Proving Temple's hypothesis for ¹A₁, ³A₁ and ³B₂ in LiHe₂⁵⁺ (isosceles triangle with apex angle 45°, R = 1 bohr)

Two electrons move in the continuum around fixed nuclei: He(1) and He(2) are each a distance R from Li, at an angle of 45°, where R = 1. In atomic units Ĥ = h₁ + h₂ + 1/r₁₂, with h = −∇²/2 − 2/r_He(1) − 3/r_Li − 2/r_He(2). Energies omit the nuclear repulsion, 4/0.7654 + 2·6/1 ≈ 17.226. The point group is C2v, with He(1) at (0, 0.38, −0.40), Li at (0, 0, 0.53) and He(2) at (0, −0.38, −0.40). In each of the sectors ¹A₁ (totally symmetric), ³A₁ and ³B₂ (transforming like y), the levels are E₀ ≤ E₁ ≤ …, with each multiplet counted once. How much repulsion must a bound on E₁ keep for Temple's inequality to bound E₀?

Bounds are rounded outwards (lower ones and ρ down, upper ones up). Gaps and widths come from the printed numbers, and the gaps are rounded up.

For a normalized ψ of K symmetrized correlated Gaussians, λ = ⟨Ĥ⟩ is an upper bound and r = (Ĥ − λ)ψ is the residual. If λ < ρ ≤ E₁, then (Ĥ − E₀)(Ĥ − ρ) ≥ 0, which gives Temple's E₀ ≥ λ − ‖r‖²/(ρ − λ). Even with half its kinetic energy, h is certified to stay above −13.8. So with T the electrons' kinetic energy and any s > 0, Ĥ + c ≥ (T + s)/2 for c = 27.6 + s/2. Dividing the product by Ĥ + c discounts the residual's short wavelengths, and gives the weighted bound E₀ ≥ λ − μ(ρ + c)/(ρ − λ) for a certified μ ≥ 2⟨r|(T + s)⁻¹|r⟩. Both norms are rounded up far enough to cover the rounding of λ.

The states of h below −1.24 are counted by the eigenvalues above 1 of its Birman–Schwinger kernel. Expanding that in 1950 Sturmians, with a bound on the rest, shows that eigenvalue number 30 is at most 0.955, so there are only 29: 12×a₁ + 7×b₂ + 7×b₁ + 3×a₂. Gaussian orbitals |i⟩ approximate those, and 5×a₁ + 3×b₂ + 3×b₁ + a₂ more, marked °, allow for correlation. Bounds on their residuals prove h ≥ Σ eᵢ|i⟩⟨i| − 1.24(1 − P), where P projects on all 41. These are the main ones used below, with their radius about the centre of charge, their mean inverse distance from each kind of centre (which shows where they sit) and their e:

orbital | √⟨r²⟩ | ⟨1/r_He(1)⟩ | ⟨1/r_Li⟩ | e
1a₁ | 0.654 | 1.47 | 2.36 | −9.088
2a₁ | 0.816 | 1.62 | 1.93 | −6.752
1b₂ | 0.960 | 1.57 | 1.01 | −5.222
3a₁ | 1.6 | 0.77 | 0.86 | −3.506
4a₁ | 1.5 | 0.87 | 0.91 | −3.009
2b₂ | 1.5 | 0.87 | 0.91 | −2.985
5a₁ | 1.9 | 0.67 | 0.76 | −2.684
3b₂ | 2.2 | 0.66 | 0.55 | −2.376
7a₁ | 3.0 | 0.45 | 0.47 | −1.851
4b₂ | 3.0 | 0.47 | 0.48 | −1.629
11a₁ | 3.5 | 0.38 | 0.42 | −1.496
13a₁° | 1.9 | 1.04 | 1.18 | −0.878
8b₂° | 1.8 | 1.25 | 1.33 | −0.524
16a₁° | 1.8 | 1.17 | 1.67 | −0.240

Without repulsion a configuration has its bare energy, the sum of its e. A state with an electron outside P is only known to lie above −9.088 − 1.24 = −10.328, a ceiling on every bound from these orbitals. Bazley's projection restores part of the repulsion: by Cauchy–Schwarz, 1/r₁₂ is at least the operator that is (Q r₁₂ Q)⁻¹ on a set Q of configurations and 0 elsewhere, so that replacement lowers every level. A bound is set either by an eigenvalue of the matrix inside Q or by something left outside. Q starts from the lowest two configurations. Each later step adds the lowest one outside if that holds the bound down, and otherwise the one that gains most at that step. The first few give a certificate: with their bare energies D on a diagonal and a rounded matrix M ≥ Q r₁₂ Q, completing squares in D + M⁻¹ − x leaves as many negative ones as there are eigenvalues below x. That is done with the exact M⁻¹ and shown rounded, without terms under 0.0005, and rounding M and x can leave it a little below the table's row for the same configurations. The conclusions use each table's last row, and not these short certificates. Each table also shows how far below λ the two bounds on E₀ fall with that ρ, rounded up.

¹A₁ has 17·18/2 (a₁⊗a₁) + 10·11/2 (b₂⊗b₂) + 10·11/2 (b₁⊗b₁) + 4·5/2 (a₂⊗a₂) = 273 configurations. With K = 256 (76 s), λ = −16.6688640, ‖r‖² = 0.279, s = 5, c = 30.1 and μ = 4.60×10⁻⁶.

added to Q | its bare energy | ρ set by | ρ | ρ − λ | Temple gap | weighted gap
nothing |  | 1a₁ 2a₁ | −15.840 | 0.8288640 | 0.337 | 0.0000792
(1a₁)² | −9.088 − 9.088 = −18.176 | 1a₁ 2a₁ | −15.840 | 0.8288640 | 0.337 | 0.0000792
1a₁ 2a₁ | −9.088 − 6.752 = −15.840 | Q's matrix | −14.504 | 2.1648640 | 0.129 | 0.0000332
1a₁ 5a₁ | −9.088 − 2.684 = −11.772 | Q's matrix | −14.484 | 2.1848640 | 0.128 | 0.0000329
1a₁ 16a₁° | −9.088 − 0.240 = −9.328 | Q's matrix | −14.464 | 2.2048640 | 0.127 | 0.0000327
1a₁ 11a₁ | −9.088 − 1.496 = −10.584 | Q's matrix | −14.450 | 2.2188640 | 0.126 | 0.0000325
1a₁ 4a₁ | −9.088 − 3.009 = −12.097 | Q's matrix | −14.435 | 2.2338640 | 0.125 | 0.0000323
all 273 |  | Q's matrix | −14.276 | 2.3928640 | 0.117 | 0.0000305

Dropping the repulsion already gives ρ > λ. For the first three, with x = −14.486:

rows of M | rows of M⁻¹, to four decimals | diagonal of D + M⁻¹ − x
0.817  −0.098  −0.030 | 1.2451  0.1659  0.0338 | −2.4449
−0.098  0.767  −0.154 | 0.1659  1.3479  0.1141 | −0.0061
−0.030  −0.154  1.863 | 0.0338  0.1141  0.5467 | 3.2607

The quadratic form is about 3.261(v₃ + 0.010v₁ + 0.035v₂)² − 2.445(v₁ − 0.067v₂)² + 0.0010v₂². Outside Q nothing is below (2a₁)² at −13.504, so E₁ ≥ −14.486, against the table's −14.484.

³A₁ has 17·16/2 (a₁⊗a₁) + 10·9/2 (b₂⊗b₂) + 10·9/2 (b₁⊗b₁) + 4·3/2 (a₂⊗a₂) = 232 configurations. With K = 256 (80 s), λ = −14.8735908, ‖r‖² = 0.295, s = 5, c = 30.1 and μ = 5.10×10⁻⁶.

added to Q | its bare energy | ρ set by | ρ | ρ − λ | Temple gap | weighted gap
nothing |  | 1a₁ 3a₁ | −12.594 | 2.2795908 | 0.130 | 0.0000392
1a₁ 2a₁ | −9.088 − 6.752 = −15.840 | 1a₁ 3a₁ | −12.594 | 2.2795908 | 0.130 | 0.0000392
1a₁ 3a₁ | −9.088 − 3.506 = −12.594 | 1a₁ 4a₁ | −12.097 | 2.7765908 | 0.107 | 0.0000331
1a₁ 4a₁ | −9.088 − 3.009 = −12.097 | Q's matrix | −11.972 | 2.9015908 | 0.102 | 0.0000319
1a₁ 7a₁ | −9.088 − 1.851 = −10.939 | Q's matrix | −11.956 | 2.9175908 | 0.102 | 0.0000318
1a₁ 13a₁° | −9.088 − 0.878 = −9.966 | Q's matrix | −11.936 | 2.9375908 | 0.101 | 0.0000316
2a₁ 5a₁ | −6.752 − 2.684 = −9.436 | Q's matrix | −11.930 | 2.9435908 | 0.101 | 0.0000315
all 232 |  | Q's matrix | −11.908 | 2.9655908 | 0.0995 | 0.0000313

Dropping the repulsion already gives ρ > λ. For the first three, with x = −11.973:

rows of M | rows of M⁻¹, to four decimals | diagonal of D + M⁻¹ − x
1.158  −0.041  −0.105 | 0.8696  0.0218  0.0577 | −2.9974
−0.041  1.609  0.011 | 0.0218  0.6221  −0.0029 | 0.0011
−0.105  0.011  1.579 | 0.0577  −0.0029  0.6372 | 0.5132

The quadratic form is about −2.997(v₁ − 0.007v₂ − 0.019v₃)² + 0.514(v₃ − 0.005v₂)² + 0.0012v₂². Outside Q nothing is below 1a₁ 5a₁ at −11.772, so E₁ ≥ −11.973, against the table's −11.972.

³B₂ has 17·10 (a₁⊗b₂) + 10·4 (b₁⊗a₂) = 210 configurations. With K = 256 (78 s), λ = −13.372024, ‖r‖² = 0.338, s = 5, c = 30.1 and μ = 1.65×10⁻⁵.

added to Q | its bare energy | ρ set by | ρ | ρ − λ | Temple gap | weighted gap
nothing |  | 1a₁ 2b₂ | −12.073 | 1.299024 | 0.261 | 0.000229
1a₁ 1b₂ | −9.088 − 5.222 = −14.310 | 1a₁ 2b₂ | −12.073 | 1.299024 | 0.261 | 0.000229
1a₁ 2b₂ | −9.088 − 2.985 = −12.073 | 2a₁ 1b₂ | −11.974 | 1.398024 | 0.242 | 0.000214
2a₁ 1b₂ | −6.752 − 5.222 = −11.974 | 1a₁ 3b₂ | −11.464 | 1.908024 | 0.178 | 0.000162
1a₁ 3b₂ | −9.088 − 2.376 = −11.464 | Q's matrix | −11.402 | 1.970024 | 0.172 | 0.000157
1a₁ 4b₂ | −9.088 − 1.629 = −10.717 | Q's matrix | −11.386 | 1.986024 | 0.171 | 0.000156
1a₁ 8b₂° | −9.088 − 0.524 = −9.612 | Q's matrix | −11.371 | 2.001024 | 0.169 | 0.000155
all 210 |  | Q's matrix | −11.337 | 2.035024 | 0.167 | 0.000153

Dropping the repulsion already gives ρ > λ. For the first three, with x = −11.403:

rows of M | rows of M⁻¹, to four decimals | diagonal of D + M⁻¹ − x
1.201  −0.012  −0.018 | 0.8329  0.0073  0.0127 | −2.0741
−0.012  1.481  −0.067 | 0.0073  0.6770  0.0374 | 0.0070
−0.018  −0.067  1.216 | 0.0127  0.0374  0.8246 | 0.2536

The quadratic form is about −2.074(v₁ − 0.004v₂ − 0.006v₃)² + 0.254(v₃ + 0.148v₂)² + 0.0015v₂². Outside Q nothing is below 1a₁ 3b₂ at −11.464, so E₁ ≥ −11.464.

Below, E₀ is enclosed by λ and the smallest gap. Separate Ritz calculations bound E₁ from above. The width of E₀'s enclosure is given relative to the ionization energy (the ion's ground energy, from a separate trial function, less this level's upper bound: −9.084 + 16.668 = 7.584 for ¹A₁, −9.084 + 14.873 = 5.789 for ³A₁, −9.084 + 13.372 = 4.288 for ³B₂).

sector | leading configurations of E₀ → E₁ (uncertified) | E₀ | width | E₁ | E₁ − E₀
¹A₁ | (1a₁)² (97%) → 1a₁ 2a₁ (97%) | [−16.6688945, −16.6688640] | 0.00040% | [−14.276, −14.153] | [2.392, 2.516]
³A₁ | 1a₁ 2a₁ (over 99%) → 1a₁ 3a₁ (98%) | [−14.8736221, −14.8735908] | 0.00054% | [−11.908, −11.894] | [2.965, 2.980]
³B₂ | 1a₁ 1b₂ (over 99%) → 1a₁ 2b₂ (94%) | [−13.372177, −13.372024] | 0.0036% | [−11.337, −11.314] | [2.035, 2.059]

The second Ritz value of ψ's Gaussians, −11.873 in ³A₁ and −11.276 in ³B₂, is above E₁ and would be a false ρ. The lowest triplet is ³A₁, as the same methods give ³B₂ ≥ −13.372177, ³B₁ ≥ −12.554 and ³A₂ ≥ −10.985.